Two spin-½ fermions on a ring with a well

Two spin-½ fermions (ħ = m = 1) move in the continuum on a ring of circumference 4, with −2 ≤ x ≤ 2, in the potential v(x) = −0.2χ[−0.25, 0.25], where χ is 1 on its interval and 0 elsewhere. They have the softened dipolar repulsion w(r) = 2/(r² + 0.5625)^(3/2) along the chord r = (4/π)|sin(πΔx/4)|. E is the lowest singlet without flux. What does a flux Φ of half a quantum do?

Bounds, including those on w and one-particle levels, are rounded outwards (lower ones down, upper ones up). Tabulated gaps come from the printed numbers.

The lowest one-particle levels are:
Φ | orbital | free wavenumber | energy to first order in v | certified at least
0 | 1 | 0 | 0 − 0.025 | −0.027
0 | 2, 3 | ±(1/2)π | 1.234 − 0.025 ± 0.023 | 1.186, 1.231
½ | 1, 2 | ±(1/4)π | 0.308 − 0.025 ± 0.024 | 0.257, 0.307
Dropping w gives E ≥ −2 × 0.027 = −0.054, and w ≥ w(4/π) ≥ 0.619 raises that to 0.565.

A preliminary trial state gives E ≤ 1.35. Bazley's inequality w ≥ P[P(w + c)⁻¹P]⁻¹P − c holds for any projection P and shift c > 0. If P keeps the orbital products with energy under the cutoff 1.35 + c, all others stay at or above 1.35, and a finite matrix gives the bound. For the orbitals (1,1) alone, ⟨w⟩ ≈ 1.865 would become 1/0.21952 − 3 ≈ 1.555 at c = 3. The cutoff 4.35 keeps six singlets and gives 1.340. The final trial state's main configurations in the first eight orbitals have these uncertified weights.
orbitals | energy | in that matrix's lowest state | in the final trial state
(1,1) | −2 × 0.027 = −0.054 | 0.8795 | 0.8767
(2,2) | 2 × 1.186 = 2.372 | 0.0628 | 0.0641
(3,3) | 2 × 1.231 = 2.462 | 0.0566 | 0.0579
(1,2) | −0.027 + 1.186 = 1.159 | 0.0011 | 0.0011
all others | – | under 0.0005 | 0.0002

Rayleigh–Ritz gives upper bounds, and gaps are relative to w's effect, 1.40.
c | cutoff | states | lower | upper | gap | time
3 | 4.35 | 6 | 1.3407 | 1.3436 | 0.21% | 40 ms
10 | 11.35 | 17 | 1.342227 | 1.342293 | 0.0047% | 40 ms
30 | 31.35 | 44 | 1.3422579 | 1.3422606 | 0.00019% | 50 ms
So 1.3422579 ≤ E ≤ 1.3422606. Even without w, the enclosures of the orbital energies would leave a gap of 8.9×10⁻⁷. The trial state has ⟨w⟩ ≈ 1.09 and largest natural occupations 1.755, 0.129, 0.116, under 0.001.

The same method encloses the other states.
state | bound without w | main orbitals and weight | lower | upper | minus E
lowest triplet at Φ = 0 | 1.159 | (1,2), 99% | 2.0928085 | 2.0928177 | [0.7505479, 0.7505598]
lowest singlet at Φ = ½ | 0.514 | (1,2), 88% | 1.9386988 | 1.9387014 | [0.5964382, 0.5964435]
lowest triplet at Φ = ½ | 0.564 | (1,2), 99% | 1.5020315 | 1.5020407 | [0.1597709, 0.1597828]
The flux raises the ground state by between 0.1597709 and 0.1597828. The ground state is a singlet at Φ = 0 and a triplet at Φ = ½.

Other repulsions give:
w | ground state at Φ = 0 | at Φ = ½ | shift
0.2/(r² + 0.5625)^(3/2) | singlet [0.12752, 0.12753] | triplet [0.66356, 0.66357] | [0.53603, 0.53605]
0.5/(r² + 0.5625)^(3/2) | singlet [0.37555, 0.37557] | triplet [0.80849, 0.80850] | [0.43292, 0.43295]
1/(r² + 0.5625)^(3/2) | singlet [0.73949, 0.73951] | triplet [1.04500, 1.04501] | [0.30549, 0.30552]
3/(r² + 0.5625)^(3/2) | singlet [1.85242, 1.85243] | triplet [1.94196, 1.94198] | [0.08953, 0.08956]